Raising a 2-RDM bound without knowing the answer: 8 electrons in 8 orbitals of the triplet [CH2]C=C=C=N[O] with its C2–C3 bond stretched to 2.60 Å

The triplet C₄H₃NO (SMILES [CH2]C=C=C=N[O], with its heavy atoms numbered from the left), with its C2–C3 bond stretched from 1.37 to 2.60 Å. It lies in the xy plane. Bond lengths in Å: C1–C2 1.35; N–O 1.21; C2–H9 1.09. We keep 8 electrons in 8 localized ROHF/6-31G orbitals of the triplet, and freeze the other 34. Filled in the mean field: 1 = σ(C2–H9), 2 = σ(C2–C3), 3 = πz(C1–C2). Half filled: 4 = p(C3) + sp(N) + p(O), 5 = pz(C3) − pz(N) + pz(O). Empty: 6 = σ*(C2–C3), 7 = πz*(C1–C2), 8 = σ*(C2–H9).

H = Σ h_pq E_pq + ½ Σ (pq|rs)(E_pq E_rs − δ_qr E_ps), where E_pq = a_p†a_q + b_p†b_q, and a and b annihilate up and down electrons. Our bounds are for this finite model, defined by these rounded integrals, with h_pq = h_qp, (pq|rs) = (qp|rs) = (rs|pq) and all others zero. Repulsion integrals under 10 were replaced by their mean field. All energies are in millihartree.
h11 = −3021, h22 = −2433, h33 = −2390, h44 = −1565, h55 = −1593, h66 = −2520, h77 = −2113, h88 = −2060, h12 = −26, h14 = −1, h16 = −5, h18 = −242, h24 = −21, h26 = −196, h28 = −23, h35 = −2, h37 = 363, h46 = −52, h48 = −3, h57 = 5, h68 = −81
(11|11) = 698, (11|22) = 273, (11|33) = 390, (11|44) = 110, (11|55) = 115, (11|66) = 437, (11|77) = 395, (11|88) = 642, (22|22) = 502, (22|33) = 251, (22|44) = 201, (22|55) = 221, (22|66) = 413, (22|77) = 250, (22|88) = 262, (33|33) = 455, (33|44) = 106, (33|55) = 111, (33|66) = 383, (33|77) = 465, (33|88) = 367, (44|44) = 454, (44|55) = 405, (44|66) = 156, (44|77) = 105, (44|88) = 108, (55|55) = 424, (55|66) = 169, (55|77) = 110, (55|88) = 113, (66|66) = 533, (66|77) = 388, (66|88) = 412, (77|77) = 498, (77|88) = 371, (88|88) = 648
(12|12) = 12, (13|13) = 26, (16|16) = 37, (17|17) = 31, (18|18) = 158, (24|24) = 12, (25|25) = 15, (26|26) = 127, (28|28) = 12, (36|36) = 14, (37|37) = 144, (38|38) = 14, (45|45) = 17, (67|67) = 16, (68|68) = 26, (78|78) = 18
(11|12) = −20, (11|16) = −19, (11|18) = 24, (11|24) = 12, (11|26) = 107, (11|28) = 38, (11|37) = −125, (11|46) = 17, (11|68) = −14, (22|12) = 19, (22|16) = 22, (22|18) = 42, (22|26) = −83, (22|28) = −22, (22|37) = −52, (22|68) = 20, (33|16) = −10, (33|18) = 75, (33|26) = 88, (33|37) = −14, (33|46) = 15, (33|68) = −24, (44|26) = −43, (44|37) = −10, (44|46) = −16, (55|26) = −51, (55|28) = −10, (55|37) = −12, (55|46) = −13, (66|12) = 17, (66|16) = 17, (66|18) = 104, (66|26) = 65, (66|37) = −103, (66|46) = 18, (77|18) = 81, (77|26) = 91, (77|46) = 15, (77|68) = −22, (88|12) = −22, (88|16) = −15, (88|18) = −24, (88|24) = 10, (88|26) = 98, (88|28) = 40, (88|37) = −111, (88|46) = 16, (88|68) = −16
(12|16) = 19, (12|18) = 21, (12|68) = 12, (13|17) = −28, (13|38) = 17, (13|78) = −19, (16|68) = 25, (17|38) = −18, (17|78) = 21, (18|26) = 36, (18|28) = −14, (18|37) = −43, (26|28) = 18, (26|37) = −34, (26|68) = −14, (36|67) = −14, (38|78) = −15

We want a good lower bound on the energy E of the lowest triplet, and will compare with a trial state only at the end. The variational 2-RDM (two-electron reduced density matrix) lower bound, or bootstrap, is a semidefinite program. Its unknowns are the one- and two-body moments (expectation values), and it minimizes ⟨H⟩ under conditions that the true state meets. The moments that it finds, the minimizer, need not be those of any state. They can be taken real, and averaged over spin rotations and the changes of orbitals' signs that leave H unchanged. For an open shell, averaging over rotations makes the program smaller but the bound weaker. We start with the sum rules ⟨N⟩ = 8, ⟨E_pq N⟩ = 8⟨E_pq⟩ and ⟨S²⟩ = 2, and with ⟨O†O⟩ ≥ 0 for every O that removes two electrons (the P condition), adds two (Q) or moves one (G). At each step we try further conditions, going on to larger ones, up to a limit, if none gains much. We shortlist them by their results, and from that list keep the cheapest that gains at least three quarters as much as the best.

For orbital 1, say, α1 = a1†a1, β1 = b1†b1, α1′ = 1 − α1, n1 = E11, m1 = 2 − n1, q1 = n1 − 1, S1 is its spin, and z1, s1 and d1 project on zero, single and double occupation. Numbers are computed in floating point unless they are called proved. Proved bounds are rounded outwards. Unproved energies and gains can be off by 1 in their last digit, as we round them so that they add up. Working uses the printed numbers, an expectation value given without working uses the unrounded moments, and a 0 may be a small number rounded.

Step 1. P, Q and G give −11616.250. We show a few of the moments, rounded, in units of 10⁻⁴.
moment | meaning | minimizer
n6 | electrons in σ*(C2–C3) | 1241
m2 | holes in σ(C2–C3) | 1191
m3 | holes in πz(C1–C2) | 1102
m2n6 | holes in σ(C2–C3) times electrons in σ*(C2–C3) | 2130
m3n7 | holes in πz(C1–C2) times electrons in πz*(C1–C2) | 2111
m3n6 | holes in πz(C1–C2) times electrons in σ*(C2–C3) | 507
S4·S5 | spin correlation of orbital 4 and orbital 5 | 2479
S4·S6 | spin correlation of orbital 4 and σ*(C2–C3) | −604
S2·S4 | spin correlation of σ(C2–C3) and orbital 4 | 283
E73² | a pair from πz(C1–C2) to πz*(C1–C2) | −4310
E62² | a pair from σ(C2–C3) to σ*(C2–C3) | −4036
E81² | a pair from σ(C2–H9) to σ*(C2–H9) | −1976

Erdahl's T1 condition is ⟨O†O + OO†⟩ ≥ 0 for any sum O of products of three annihilators. The three-body terms cancel. T2 is like T1, but for products of a creator followed by two annihilators. The negative eigenvalues of the whole T1 matrix, over spin orbitals, add up to −7277 in those units, with most weight on products of the orbitals 246 (13%), 367 (9%), 256 (7%) and 347 (6%). Those of T2 add up to −28547, led by 6†46 (5%), 4†26 (4%), 2†24 (2%) and 5†37 (2%).

To find the numbered tests, we scan thousands of simple inequalities at the minimizer, and pick a few that it breaks, favouring short ones with a large estimated gain.

(1) An orbital that is empty or doubly occupied acts as a spin ½ (Anderson's pseudospin), which adding a pair flips. W = ¼[(n5 − 1)(n6 − 1) + (E56² + E65²)] is a product of the pseudospins of orbital 5 and σ*(C2–C3). It is ¼ or −¾ if neither is singly occupied, and otherwise 0. So W ≤ ¼(1 − s5).
⟨¼(1 − s5) − W⟩ = ⟨¼ + ¼ q5 − ¼ s5 − ¼ q5n6 − ½ E65²⟩ = 2500 + ¼(−71) − ¼(9917) − ¼(276) − ½(10) = −71, which is impossible.

(2) The spin of orbital 4 can couple to σ(C2–C3) only while that holds one electron, and S2·S4 is −¾ in a singlet and ¼ in a triplet. So S2·S4 ≤ ¼ s2.
⟨¼ s2 − S2·S4⟩ = ¼(197) − 283 ≈ −234, which is impossible.

Braces limit O to some orbitals. Three sets in braces give the orbitals for each of O's three factors. Doublet or quartet limits O to that spin. We can ask that a few orbitals have a positive reduced density matrix, with only the electron numbers and spins that the other orbitals can complete. Its higher moments are new unknowns, shared with any other condition on those orbitals.
A condition's cost is its number of Lagrange multipliers: one for an equation or inequality, and r(r + 1)/2 for each spin block with r rows, which makes 6304 for P, Q and G. Its least eigenvalue is that of its matrix at the current minimizer, in the moments' units, with a row for each distinct product of operators. Its gain is the rise in the bound when we add it and solve again. A density matrix has a row for each allowed state. Higher moments are chosen to make the least eigenvalue as large as possible, even where kept conditions share them.
To search for good orbitals for a type of condition, we estimate the gains of many choices, solve with up to three of the most promising, and list the best. Other candidates may just take the orbitals of a numbered test. In all we solve with 13 conditions, and list 9.
condition | cost | least eigenvalue | gain
(2) alone | 1 | – | 0.447
density matrix of {2,4} | 15 | −117 | 0.457
density matrix of {5,6} | 15 | −35 | 0.195
(1) for every choice of orbitals | 56 | – | 0.298
density matrix of {2,5,6} | 105 | −22 | 0.962
T2 on {2,4,5} | 423 | −298 | 0.915
T1 on {2,4,5,6,8} | 875 | −347 | 2.197
quartet T2 on {1,3,6,7,8}†{1,3,7,8}{2,3,7,8} | 1275 | −41 | 1.699
quartet T2 on {1,2,3,7,8} | 1275 | −62 | 1.967
We keep T1 on {2,4,5,6,8}, and the bound rises to −11614.053.

Step 2. From here on we mostly pick moments that have changed a lot, or that a test below depends on.
moment | meaning | last minimizer | minimizer
S1·S3 | spin correlation of σ(C2–H9) and πz(C1–C2) | −16 | −17
S1·S6 | spin correlation of σ(C2–H9) and σ*(C2–C3) | 4 | 3
S2·S4 | spin correlation of σ(C2–C3) and orbital 4 | 283 | 53
S4·S6 | spin correlation of orbital 4 and σ*(C2–C3) | −604 | −124
E73E26 | electrons from πz(C1–C2) to πz*(C1–C2) and from σ*(C2–C3) to σ(C2–C3) | −546 | −521

The negative eigenvalues of T2 add up to −24176, led by 5†37 (3%), 4†37 (2%), 7†57 (2%) and 2†37 (2%).

(3) An odd number of electrons in σ(C2–H9), σ*(C2–C3) and σ*(C2–H9) leaves a net spin. With Y = m1 − n6 − n8 + 1 and T = S1 + S6 + S8, Y + 2Tz is odd, so its square is at least 1, and averaging over rotations gives 3Y² + 4T² ≥ 3.
⟨Y²⟩ = ⟨1 + 3 m1 − n6 − n8 + 2 z1 + 2 d6 + 2 d8 − 2 m1n6 − 2 m1n8 + 2 n6n8⟩ = 10000 + 3(283) − 1097 − 309 + 2(130) + 2(434) + 2(110) − 2(285) − 2(495) + 2(129) = 9489
⟨T²⟩ = ⟨¾ s1 + ¾ s6 + ¾ s8 + 2 S1·S6 + 2 S1·S8 + 2 S6·S8⟩ = ¾(22) + ¾(229) + ¾(90) + 2(3) + 2(−15) + 2(−32) ≈ 168
⟨3Y² + 4T² − 3⟩ = 3(9489) + 4(168) − 30000 = −861, which is impossible.

(4) The spin of σ(C2–H9) can't pair fully with πz(C1–C2) and σ*(C2–H9) at once. They have spin j ≤ 1, and its product with a spin ½ is at least −(j + 1)/2. So S1·(S3 + S8) ≥ −s1.
⟨s1 + S1·S3 + S1·S8⟩ = 22 + (−17) + (−15) = −10, which is impossible.

We solve with 10 conditions, and list 7.
condition | cost | least eigenvalue | gain
(3) for every choice of orbitals | 56 | – | 0.523
density matrix of {1,3,8} | 105 | −1.9 | 0.316
density matrix of {1,6,8} | 105 | −2.4 | 0.605
density matrix of {1,2,8} | 105 | −3.6 | 0.704
T2 on {1,2,8} | 423 | −36 | 0.326
quartet T2 on {1,3,7,8}†{1,3,7,8}{2,3,7,8} | 820 | −39 | 1.536
quartet T2 on {1,2,3,7,8} | 1275 | −52 | 1.922
We keep quartet T2 on {1,3,7,8}†{1,3,7,8}{2,3,7,8}, and the bound rises to −11612.517.

Step 3.
moment | meaning | last minimizer | minimizer
m1n6 | holes in σ(C2–H9) times electrons in σ*(C2–C3) | 285 | 316
S3·S5 | spin correlation of πz(C1–C2) and orbital 5 | 5 | 67
S5·S7 | spin correlation of orbital 5 and πz*(C1–C2) | 107 | −63
E86 | an electron from σ*(C2–C3) to σ*(C2–H9) | 250 | 272
E31E76 | electrons from σ(C2–H9) to πz(C1–C2) and from σ*(C2–C3) to πz*(C1–C2) | 27 | 67

The negative eigenvalues of T1 add up to −5494, led by 367 (10%), 347 (7%), 267 (6%) and 168 (6%). Those of T2 add up to −22231, led by 5†37 (3%), 4†26 (2%), 4†37 (2%) and 3†34 (2%).

(5) This tests the amplitude for moving two electrons from σ(C2–H9) and σ*(C2–C3) to πz(C1–C2) and πz*(C1–C2) with the T1 operators u = a1a6a8 and v = a3a7a8, writing (u,v) for ⟨u†v + vu†⟩.
(u,u) = ⟨α1α6α8 + α1′α6′α8′⟩ = ⟨½ m1 − ¼ m1n6 − ¼ m1n8 + ¼ n6n8 + ⅓ S1·S6 + ⅓ S1·S8 + ⅓ S6·S8⟩ = ½(276) − ¼(316) − ¼(442) + ¼(139) + ⅓(4) + ⅓(−13) + ⅓(−31) ≈ −30, which is already impossible
(v,v) = ⟨α3α7α8 + α3′α7′α8′⟩ = ⟨½ m3 − ¼ m3n7 − ¼ m3n8 + ¼ n7n8 + ⅓ S3·S7 + ⅓ S3·S8 + ⅓ S7·S8⟩ = ½(1113) − ¼(2073) − ¼(165) + ¼(166) + ⅓(−14) + ⅓(17) + ⅓(−14) ≈ 35
(u,v) = ⟨a3†a7†a6a1⟩ = ⟨⅙ E31E76 − ⅙ E71E36⟩ = ⅙(67) − ⅙(−54) ≈ 20.2
For O = 3u − v, (O,O) = 9(−30) + 35 − 6(20.2) ≈ −356, which is impossible.

(6) An odd number of electrons in σ(C2–H9), σ*(C2–C3) and σ*(C2–H9) leaves a net spin. With Y = m1 − n6 − n8 + 1 and T = S1 − S6 − S8, Y + 2Tz is odd, so 3Y² + 4T² ≥ 3.
⟨Y²⟩ = ⟨1 + 3 m1 − n6 − n8 + 2 z1 + 2 d6 + 2 d8 − 2 m1n6 − 2 m1n8 + 2 n6n8⟩ = 10000 + 3(276) − 1134 − 291 + 2(108) + 2(435) + 2(93) − 2(316) − 2(442) + 2(139) = 9437
⟨T²⟩ = ⟨¾ s1 + ¾ s6 + ¾ s8 − 2 S1·S6 − 2 S1·S8 + 2 S6·S8⟩ = ¾(61) + ¾(263) + ¾(106) − 2(4) − 2(−13) + 2(−31) = 278.5
⟨3Y² + 4T² − 3⟩ = 3(9437) + 4(278.5) − 30000 = −575, which is impossible.

We solve with 11 conditions, and list 9.
condition | cost | least eigenvalue | gain
(5) alone | 1 | – | 0.257
T1 on {8}{1,3}{6,7} | 46 | −36 | 0.285
density matrix of {1,6,8} | 105 | −2.5 | 0.543
(6) for every choice of orbitals | 168 | – | 0.139
density matrices of all pairs | 420 | −61 | 0.040
T1 on {3,6}{1,2,7}{1,3,6,8} | 686 | −67 | 0.993
T1 on {1,3,6,7,8} | 875 | −52 | 1.906
quartet T2 on {1,2,3,7,8} | 1275 | −38 | 0.386
T2 on {1,2,3,6,7}†{2,3}{2,3,6,7} | 2155 | −108 | 0.488
We keep T1 on {1,3,6,7,8}, and the bound rises to −11610.611.

Step 4.
moment | meaning | last minimizer | minimizer
m3 | holes in πz(C1–C2) | 1113 | 1109
q5 | excess electrons in orbital 5 | −146 | −50
S3·S4 | spin correlation of πz(C1–C2) and orbital 4 | 142 | 143
S4·S7 | spin correlation of orbital 4 and πz*(C1–C2) | 18 | 68
E62 | an electron from σ(C2–C3) to σ*(C2–C3) | 1153 | 1182

The negative eigenvalues of T2 add up to −19349, led by 5†37 (3%), 4†26 (2%), 4†37 (2%) and 3†34 (2%).

(7) The spin of orbital 4 can couple to πz(C1–C2) only while that holds one electron. So S3·S4 ≤ ¼ s3.
⟨¼ s3 − S3·S4⟩ = ¼(96) − 143 = −119, which is impossible.

We solve with 6 conditions, and list 5.
condition | cost | least eigenvalue | gain
(7) alone | 1 | – | 0.005
(7) for every choice of orbitals | 56 | – | 0.036
density matrix of {1,2,6,8} | 943 | −0.97 | 1.284
quartet T2 on {1,2,3,6,7,8}†{2,6,7,8}{3,6,7,8} | 1830 | −55 | 0.506
T2 on {1,2,4,5,6}†{3,7}{2,3,5,7} | 2155 | −204 | 0.391
We keep the density matrix of {1,2,6,8}, and the bound rises to −11609.327.

Step 5.
moment | meaning | last minimizer | minimizer
n6 | electrons in σ*(C2–C3) | 1073 | 1029
S1·S5 | spin correlation of σ(C2–H9) and orbital 5 | 3 | 39
S5·S7 | spin correlation of orbital 5 and πz*(C1–C2) | −53 | −179
S6·S8 | spin correlation of σ*(C2–C3) and σ*(C2–H9) | −28 | −32
E23E76 | electrons from πz(C1–C2) to σ(C2–C3) and from σ*(C2–C3) to πz*(C1–C2) | 512 | 415

The negative eigenvalues of T1 add up to −4362, led by 347 (11%), 357 (11%), 256 (7%) and 367 (7%). Those of T2 add up to −17123, led by 5†37 (4%), 7†57 (3%), 3†35 (3%) and 4†37 (3%).

(8) While σ*(C2–C3) holds one electron, the other orbitals have spin ½ or 3/2, to make 1 in all. Then S6·S = ½(S² + S6² − (S − S6)²) is 1 or −½. So S6·S ≥ −½ s6.
⟨S6·S⟩ = ⟨¾ s6 + S1·S6 + S2·S6 + S3·S6 + S4·S6 + S5·S6 + S6·S7 + S6·S8⟩ = ¾(237) + 3 + (−127) + 6 + (−104) + (−85) + (−9) + (−32) ≈ −170
⟨½ s6 + S6·S⟩ = ½(237) + (−170) = −51.5, which is impossible.

We solve with 9 conditions, and list 6.
condition | cost | least eigenvalue | gain
(8) alone | 1 | – | 0.030
(8) for every choice of orbitals | 8 | – | 0.030
density matrices of all pairs | 420 | −72 | 0.019
density matrix of {2,4,5,6} | 943 | −0.72 | 0.775
T2 on {2,3,6,7} | 2380 | −86 | 0.264
T1 on {3,6}{2,5,6,7,8}{1,2,3,4,7,8} | 4250 | −229 | 0.473
We keep the density matrix of {2,4,5,6}, and the bound rises to −11608.552.

Step 6.
moment | meaning | last minimizer | minimizer
m3 | holes in πz(C1–C2) | 1084 | 1043
S3·S5 | spin correlation of πz(C1–C2) and orbital 5 | 158 | 201
S4·S6 | spin correlation of orbital 4 and σ*(C2–C3) | −104 | −32
S4·S7 | spin correlation of orbital 4 and πz*(C1–C2) | 64 | −56
E62 | an electron from σ(C2–C3) to σ*(C2–C3) | 1181 | 1211

The negative eigenvalues of T1 add up to −3002, led by 357 (15%), 347 (13%), 148 (6%) and 256 (5%). Those of T2 add up to −11910, led by 3†35 (5%), 5†37 (5%), 7†57 (4%) and 3†34 (4%).

(9) W = S3·S7 − 2 S3·S5 vanishes unless πz(C1–C2) has an unpaired electron. If only orbital 7 has one too, W ≥ −¾, and if only 5 has, W ≥ −½. If both have, W is −¼ in the quartet and ¼ ± ½√7 in the doublets. So, rounding down, W ≥ −(9/8) s3.
⟨(9/8) s3 + S3·S7 − 2 S3·S5⟩ = (9/8)(73) + (−30) − 2(201) ≈ −350, which is impossible.

T2′ extends T2 by letting each of its two squares add its own single annihilators, on any of the same orbitals, to O.
We solve with 14 conditions, and list 10.
condition | cost | least eigenvalue | gain
(9) alone | 1 | – | 0.004
(9) for every choice of orbitals | 336 | – | 0.005
density matrix of {1,3,6,7} | 943 | −0.64 | 0.330
T2 on {2,3,6,7} | 2380 | −74 | 0.189
quartet T2 on {1,2,3,6,7,8}†{1,3,4,6,7}{2,3,4,6,7} | 4095 | −46 | 0.293
T1 on {3,6}{2,5,6,7,8}{1,2,3,4,7,8} | 4250 | −220 | 0.366
T1 on {1,2,3,5,6,7,8} | 6958 | −219 | 0.627
T2 on {1,2,3,6,7} | 9150 | −76 | 0.345
T2′ on {1,2,3,6,7} | 10455 | −92 | 0.444
T2 on {2,3,6,7,8}†{1,2,3,7}{2,3,6,7,8} | 14575 | −78 | 0.476
We keep T1 on {1,2,3,5,6,7,8}, and the bound rises to −11607.925.

We stop here, as the conditions' gains have become small next to their total so far.

How much is still missing? The bound has risen by 8.325, while the sum of T2's negative eigenvalues, in units of 10⁻³, has gone from −2855 to −506. But that sum can't see what T2 itself misses, so a small one doesn't mean a small gap. To know, we need an upper bound.
A configuration lists the number of electrons in each orbital. The upper bound comes from a trial state, here the lowest triplet eigenvector, at −11606.144. Its main configurations, with their weights rounded down, are 22211000 88.8%, 22011020 4.2%, 20211200 3.3%, 21211100 1.1%, 02211002 0.69%, 20211101 0.28%. So the gap was 10.106 and is now 1.781, with 82% of it closed.

These six additions cost 11414. Leaving out each addition in turn would lose 0.021, 0.094, 0.000, 0.239, 0.489 and 0.627. So T1 on {1,3,6,7,8} could now be dropped. For comparison, P, Q and G would leave 2.253 with all of T1 at a cost of 15792, or 0.312 with all of T2′ at a cost of 164856.

For the member of the multiplet with Sz = S, which S₊ annihilates, instead of the average over rotations, P, Q and G alone would cost 18200 and leave an energy gap of 6.593.

For the conditions that we kept, the Lagrange multipliers write H as a constant plus terms with nonnegative expectation values (a sum-of-squares certificate, too long to print). Rounding them and the trial state, checking in exact arithmetic and rounding the result outwards proves −11607.926 ≤ E ≤ −11606.144.
Evaluating the certificate in the trial state shows where the remaining gap is, rounded so as to add up: 0.116 in P, 0.109 in Q, 0.851 in G, 0.009 in T1 on {2,4,5,6,8}, 0.039 in quartet T2 on {1,3,7,8}†{1,3,7,8}{2,3,7,8}, 0.161 in the density matrix of {1,2,6,8}, 0.060 in the density matrix of {2,4,5,6} and 0.436 in T1 on {1,2,3,5,6,7,8}. The other condition has under 0.001.